Bounds on the charge gap of [24]annulene in the extended Hubbard model

The molecule is C₂₄H₂₄, with the SMILES C1=CC=CC=CC=CC=CC=CC=CC=CC=CC=CC=CC=C1. Its 24 carbons, numbered in that order, have one π orbital each, and the 24 bonds are 1–2–…–24 and 1–24. The Hamiltonian is H = −t Σ hᵢⱼ + U Σ nᵢ↑nᵢ↓ + V Σ (nᵢ − 1)(nⱼ − 1), where hᵢⱼ = Σσ (c†ᵢσ cⱼσ + h.c.) hops along a bond. Here t = 1, U = 4 and V = 1.5 on the bonds, so energies are in units of t.

E(N) is the lowest energy of this finite lattice model with N π electrons and any spin. We bound Δ = E(25) + E(23) − 2E(24), the model's ionization energy less its electron affinity.

Bounds are rounded outwards (lower ones down, upper ones up). Differences and percentages come from the printed numbers.

The Hückel levels are ±2, ±1.9319 (twice), ±1.7321 (twice), ±1.4142 (twice), ±1 (twice), ±0.5176 (twice) and 0 (twice), so 24 free electrons leave an open shell, with two in the two orbitals at 0. The graph is bipartite, so particle–hole symmetry gives E(25) = E(23) + 4.

energy | N = 23 | N = 24 | N = 25 | second difference
free electrons | −30.3832 | −30.3832 | −30.3832 | 0.0000
best determinant found (upper bounds) | −16.583 | −15.636 | −12.583 | 2.106
matrix-product state (upper bounds) | −19.122 | −17.778 | −15.122 | 1.312

To prove Δ > 0, lower bounds on E(23) and E(25) must add up to more than 2×(−17.778) = −35.556. For each N we minimize ⟨H⟩ over moments for which ⟨A†B⟩ is a positive semidefinite matrix and ⟨A†(Σnᵢ − N)⟩ = 0, averaging over the 48 permutations of the atoms that preserve H, and verify the dual solution in interval arithmetic. For N = 23 and 25 every multiplet has a member with total Sᶻ = ½, so that is fixed too. Rung 0 draws A and B from 1, cᵢσ, nᵢ, nᵢ↑nᵢ↓, cᵢ↑cᵢ↓ and the spins Sᵢ, and each later rung adds a family, all together with adjoints, spin-rotated images and i ↔ j.

rung | added | most moments | seconds | E(23) ≥ | E(24) ≥ | E(25) ≥ | Δ ≥ | Δ ≤
0 | – | 123 | 0.9 | −31.759 | −30.384 | −27.759 | −23.962 | 26.524
1 | nᵢ↓cᵢ↑ on the 24 atoms | 171 | 0.9 | −27.228 | −25.491 | −23.228 | −14.900 | 16.738
2 | c†ᵢσ cⱼσ′ and cᵢσ cⱼσ′ on the 24 bonds | 439 | 8.5 | −21.404 | −19.729 | −17.404 | −3.252 | 5.214
3 | Sᶻᵢcⱼ↑ + S⁻ᵢcⱼ↓ on the 24 bonds | 593 | 12 | −21.194 | −19.469 | −17.194 | −2.832 | 4.694
4 | nᵢcⱼ↑ on the 24 bonds | 832 | 25 | −20.992 | −19.280 | −16.992 | −2.428 | 4.316
5 | c†ⱼ↓cᵢ↑cᵢ↓ on the 24 bonds | 1154 | 47 | −20.821 | −19.125 | −16.821 | −2.086 | 4.006

No rung decides the sign of Δ, which the trial states put at 1.312. The last brackets on the three energies are 1.699, 1.347 and 1.699 wide, which makes that on Δ 6.092 wide, or 464% of the trial states' |Δ|.

Rung 5 gives these bounds when it is told less about the sector.

rung 5 with | E(23) ≥ | E(24) ≥ | E(25) ≥ | Δ ≥ | Δ ≤
no condition on Sᶻ | −20.878 | −19.125 | −16.878 | −2.200 | 4.006
only ⟨Σnᵢ⟩ = N | −20.878 | −19.125 | −16.878 | −2.200 | 4.006

These are some of the last rung's uncertified moments, with the symmetry-averaged trial states' in brackets.

moment | N = 23 | N = 24 | N = 25
⟨n₁⟩ | 0.958 (0.958) | 1.000 (1.000) | 1.042 (1.042)
Σ⟨nᵢ↑nᵢ↓⟩ | 3.137 (3.431) | 3.524 (3.537) | 4.137 (4.431)

For other values of V rung 5 gives:

V | E(23) | E(24) | E(25) | Δ ≥ | trial Δ | Δ ≤
0 | [−16.335, −15.010] | [−14.739, −13.771] | [−12.335, −11.010] | −1.128 | 1.522 | 3.458
0.5 | [−17.472, −16.111] | [−15.864, −14.881] | [−13.472, −12.111] | −1.182 | 1.540 | 3.506
1 | [−18.952, −17.429] | [−17.312, −16.176] | [−14.952, −13.429] | −1.552 | 1.494 | 3.766
2 | [−23.125, −21.320] | [−21.425, −19.746] | [−19.125, −17.328] | −2.758 | 0.844 | 4.202
4 | [−52.655, −50.588] | [−54.338, −53.905] | [−48.655, −46.588] | 6.500 | 10.634 | 11.500